Bounds from concavity in the ionic Hubbard model on a chain with hexagons and five sites per cell at n = 4/5

Spin-½ electrons move on an infinite one-dimensional lattice with sites A, B, C, D and E in each cell. Each cell's bonds, with the far end's cell offset in brackets, are of three types:
  α: A–B, B–C
  β: C–E, E–A(1)
  γ: D–E, E–D(1)
Coordination numbers are 2 for A, B, C and D, and 4 for E.

  H = −Σ_bonds t T_ij + Σ_sites [U d_i + ε n_i],

with T_ij = Σ_σ (c†_iσ c_jσ + h.c.), n_i = n_i↑ + n_i↓ and d_i = n_i↑ n_i↓. Here t = 1 and U = 8; ε = 3 on A, C and D; ε = −3 on B and E. There are n = 4/5 electrons per site, or 4 per cell, and e is the ground-state energy per site. Let x = 3 be the size of ε. What do energy bounds at other values of x prove about w = ⟨∂H/∂x⟩ per site, in any ground state at x = 3?

Bounds on e and w are rounded outwards (lower ones down, upper ones up). Gaps come from the printed numbers.

Here w = 0.4⟨n_i on A and C⟩ − 0.2⟨n_i on B⟩ + 0.2⟨n_i on D⟩ − 0.2⟨n_i on E⟩, averaged over equivalent terms. The ground state at x = 3 is a trial state at any other x, so e(x) ≤ e(3) + (x − 3)w. A lower bound at a larger x therefore limits w from below, and one at a smaller x from above.

Lower bounds come from Anderson's argument. In a symmetry-averaged state equivalent terms have equal means, so one cell of H − μ Σ n_i has the same mean as any cluster operator h with the same total coefficient for each type of term. That mean is at least the lowest level of h over all particle numbers. The equivalent sites are A ~ C. The coefficients are optimized on the sites B0 C0 D0 E0, and then on C0 E0 A1 B1 C1 D1 E1 A2, there with T_ij and S_i·S_j allowed on further pairs (S_i the spin at i), in 7 s a point. Sites are named by position, so B1 is site B of cell 1. Upper bounds are from matrix-product states of bond dimension up to 56. The gap between the two is given relative to the energy that the upper bound gains over uncorrelated sites, filled at random so as to minimize just the on-site terms.

At x = 3, with sites numbered from 1 as listed, the coefficients on four sites, at μ = 2.49, round to
  h = −2 T_12 − 2 T_24 − 2 T_34 + 16 d_2 + 8 d_1 + 8 d_3 + 8 d_4 + 1.02 n_2 − 5.49 n_1 + 0.51 n_3 − 5.49 n_4.
With 0, 1, 2, … electrons the lowest levels are about 0.00, −6.85, −12.76, −14.768, −14.772, −11.33, −5.70, 3.54, 21.10. The proved minimum gives e ≥ [−14.7718 + 2.49 × 4]/5 ≥ −0.963. A separate certificate, not shown, has less rounded coefficients, and its own minimum over all particle numbers gives −0.962.

At x = 6, the coefficients on four sites, at μ = 1.52, round to
  h = −2 T_12 − 2 T_24 − 2 T_34 + 16 d_2 + 8 d_1 + 8 d_3 + 8 d_4 + 8.96 n_2 − 7.52 n_1 + 4.48 n_3 − 7.52 n_4.
The levels are about 0.00, −8.19, −15.86, −17.102, −17.101, −11.58, −1.36, 11.52, 36.80. The proved minimum gives e ≥ [−17.1021 + 1.52 × 4]/5 ≥ −2.205.

The table's other lower bounds, including all those on 8 sites, come from separate certificates that are not shown. Unless stated otherwise, what follows uses the better lower bound in each row.
x | lower bound, 4 sites | lower bound, 8 sites | upper bound | uncorrelated sites | gap
0 | −0.921 | −0.746 | – | – | –
0.75 | −0.843 | −0.662 | – | – | –
1.5 | −0.828 | −0.641 | −0.578 | 0 | 11%
2.25 | −0.867 | −0.675 | – | – | –
3 | −0.962 | −0.771 | −0.712 | 0 | 8.3%
4.5 | −1.404 | −1.237 | – | – | –
6 | −2.205 | −2.078 | −2.065 | −1.600 | 2.8%
9 | −4.302 | −4.230 | – | – | –
12 | −6.596 | −6.548 | – | – | –

The chords from x = 3 are:
  to 0: w ≤ (−0.712 + 0.746)/3 ≤ 0.012
  to 0.75: w ≤ (−0.712 + 0.662)/2.25 ≤ −0.022
  to 1.5: w ≤ (−0.712 + 0.641)/1.5 ≤ −0.047
  to 2.25: w ≤ (−0.712 + 0.675)/0.75 ≤ −0.049
  to 4.5: w ≥ (−1.237 + 0.712)/1.5 ≥ −0.350
  to 6: w ≥ (−2.078 + 0.712)/3 ≥ −0.456
  to 9: w ≥ (−4.230 + 0.712)/6 ≥ −0.587
  to 12: w ≥ (−6.548 + 0.712)/9 ≥ −0.649
So −0.350 ≤ w ≤ −0.049, from x = 4.5 and 2.25. The trial state has −0.187 (uncertified). With four sites the range is −0.462 to 0.059.

At x = 1.5 the best chords go to 3 and 0: w ≥ (−0.771 + 0.578)/1.5 ≥ −0.129 and w ≤ (−0.578 + 0.746)/1.5 ≤ 0.112, against −0.009 in the trial state.
At x = 6 the best chords go to 9 and 4.5: w ≥ (−4.230 + 2.065)/3 ≥ −0.722 and w ≤ (−2.065 + 1.237)/1.5 ≤ −0.552, against −0.654 in the trial state.
Thus w falls by at least 0.423 from x = 1.5 to 6. Concavity also fills in the table: e(3.75) is at least the average of −0.771 and −1.237, so at least −1.004, and at most −0.712 + 0.75 × (−0.049) ≤ −0.748.